Cutting a 12-site piece of the triangular lattice into fragments: lower bounds in the Hubbard model

The sites, with one orbital each, lie on a triangular grid:

           1
 2   3   4   5   6
   7       8   9  10
        11      12

The 18 nearest-neighbour bonds are 2–3–4–5–6, 8–9–10, 1–4, 1–5, 2–7, 3–7, 4–8, 5–8, 5–9, 6–9, 6–10, 8–11, 9–12 and 10–12. The Hamiltonian is H = −t Σ hᵢⱼ + U Σ nᵢ↑nᵢ↓, where hᵢⱼ = Σσ (c†ᵢσ cⱼσ + h.c.) hops along a bond. Here t = −1 and U = 6, so energies are in units of |t|.

We bound E₀, the lowest energy of this finite lattice model with 12 electrons, using interacting pieces of at most six sites.

Bounds are rounded outwards (lower ones down, upper ones up, after a tiny safety margin that can shift even round values), unless marked “about”. Gaps and percentages come from the printed numbers.

From above, the best determinant found, which breaks spin symmetry with |n↑ − n↓| up to 0.95, gives −4.508 and a Lanczos vector of spin 0 over 853,776 determinants gives E₀ ≤ −5.727, with a hopping energy of −10.4. For a lower bound, put xᵢ = nᵢ − 1 and qᵢ = xᵢ²/2. Since Σxᵢ = 0, the on-site terms equal 6Σqᵢ, and any multiple μΣxᵢ can be subtracted. If H is cut into pieces, E₀ is at least the sum of their lowest eigenvalues, each taken over all electron numbers N and spins S (Anderson's bound).

Start with the bonds. Each term is shared equally among those of the 18 pieces that contain it. Here μ = 0. Like pieces share a row.

piece | how many | N, S | energy ≥
h₁₄ + 3q₁ + (3/2)q₄ | 1 | 2, 0 | −1.1697
h₁₅ + 3q₁ + 1.2q₅ | 2 | 2, 0 | −1.2089
h₂₃ + 3q₂ + 2q₃ | 3 | 2, 0 | −1.1085
h₂₇ + 3(q₂ + q₇) | 1 | 2, 0 | −1.0001
h₃₄ + 2q₃ + (3/2)q₄ | 1 | 2, 0 | −1.3081
h₄₅ + 1.5q₄ + 1.2q₅ | 3 | 2, 0 | −1.4359
h₄₈ + (3/2)(q₄ + q₈) | 1 | 2, 0 | −1.3861
h₅₆ + 1.2q₅ + 2q₆ | 3 | 2, 0 | −1.3541
h₅₉ + 1.2(q₅ + q₉) | 1 | 2, 0 | −1.4881
h₆,₁₀ + 2(q₆ + q₁₀) | 1 | 2, 0 | −1.2361
h₈,₁₁ + (3/2)q₈ + 6q₁₁ | 1 | 2, 0 | −0.8665

So E₀ ≥ −1.1697 − 2×1.2089 − 3×1.1085 − 1.0001 − 1.3081 − 3×1.4359 − 1.3861 − 3×1.3541 − 1.4881 − 1.2361 − 0.8665 = −22.5680. The pieces' ground states disagree: ⟨q₈⟩ is 0.079 in {8, 11} but 0.170 in {8, 9} (the symmetry-averaged trial state has 0.086). Moving a little of a term to the piece where it contributes the higher energy raises the sum.

The next table tunes the shares, then adds a free-electron piece that spans the whole graph (its minimum is −Σ|one-electron levels|), and then lets overlapping pieces trade terms Sᵢ·Sⱼ, xᵢxⱼ and longer hops that cancel in the sum. Each entry has its own tuned μ. A piece that lies inside a larger one is dropped. A linking piece is a bond that those rings miss, with its neighbours if that makes at most six.

pieces | how many | sites in each | equal | tuned | free piece | trades | gap/hopping energy | seconds
bonds | 18 | 2 | −22.57 | −22.25 | −13.62 | −13.62 | 76% | 3.2
stars (a site and its neighbours) | 5 | 4–6 | −7.73 | −6.42 | −6.42 | −6.29 | 5.4% | 8.6
connected triples | 31 | 3 | −13.18 | −9.35 | −9.24 | −9.04 | 32% | 8.2
connected sets of four | 54 | 4 | −13.21 | −7.48 | −7.48 | −7.19 | 14% | 100
fused triangles (joined in pairs where they share a bond) with linking pieces | 7 | 2–5 | −9.04 | −7.89 | −7.87 | −7.66 | 19% | 2.3

For the stars, the three steps remove 65%, 0% and 6% of the equal shares' gap. Without the free piece, the tuned bonds do worse than simply dropping U, which gives about −16.64.

Here is a whole certificate on the stars, with the shares from the column “tuned” rounded. Here μ = −0.35. A piece's slack is its mean in the trial state less its bound.

piece | copies | N, S | energy ≥ | slack
0.71h₁₄ + 0.24h₁₅ + 0.7h₃₄ + 0.51h₄₅ + 0.43h₄₈ + 0.11h₅₈ + 2.38q₁ + 1.86q₃ + 5.35q₄ + 0.34q₅ + 0.26q₈ + 0.16x₁ − 0.07x₃ + 0.14x₄ + 0.07x₅ + 0.1x₈ | 1 | 5, 1/2 | −1.055 | 0.163
0.29h₁₄ + 0.76h₁₅ + 0.42h₄₅ + 0.12h₄₈ + 0.49h₅₆ + 0.41h₅₈ + 0.32h₅₉ + 0.06h₆₉ + 0.09h₈₉ + 3.62q₁ + 0.59q₄ + 4.32q₅ + 0.91q₆ + 0.54q₈ + 0.45q₉ + 0.19x₁ + 0.18x₄ + 0.11x₅ − 0.03x₆ + 0.15x₈ + 0.1x₉ | 1 | 6, 0 | −1.039 | 0.178
h₂₃ + h₂₇ + h₃₇ + 0.3h₃₄ + 6(q₂ + q₇) + 4.14q₃ − 0.17q₄ + 0.35(x₂ + x₇) + 0.42x₃ − 0.02x₄ | 1 | 5, 1/2 | −1.187 | 0.055
0.07h₄₅ + 0.45h₄₈ + 0.4h₅₈ + 0.11h₅₉ + 0.65h₈₉ + h₈,₁₁ + 0.23q₄ + 0.08q₅ + 5.24q₈ + 0.54q₉ + 6q₁₁ + 0.05x₄ + 0.03x₅ + 0.11x₈ + 0.09x₉ + 0.35x₁₁ | 1 | 5, 1/2 | −1.131 | 0.153
0.51h₅₆ + 0.08h₅₈ + 0.57h₅₉ + 0.94h₆₉ + h₆,₁₀ + h₉,₁₀ + h₉,₁₂ + h₁₀,₁₂ + 0.26h₈₉ + 1.26q₅ + 5.09q₆ − 0.04q₈ + 5.01q₉ + 6(q₁₀ + q₁₂) + 0.14x₅ + 0.38x₆ − 0.01x₈ + 0.16x₉ + 0.35(x₁₀ + x₁₂) | 1 | 6, 0 | −2.013 | 0.149

So E₀ ≥ −1.055 − 1.039 − 1.187 − 1.131 − 2.013 = −6.425. The slacks add up to 0.698, which is this certificate's gap, and 26% of that lies in the piece on {1, 4, 5, 6, 8, 9}. The best entry in the table of all the cuts gives −6.29 ≤ E₀ ≤ −5.727.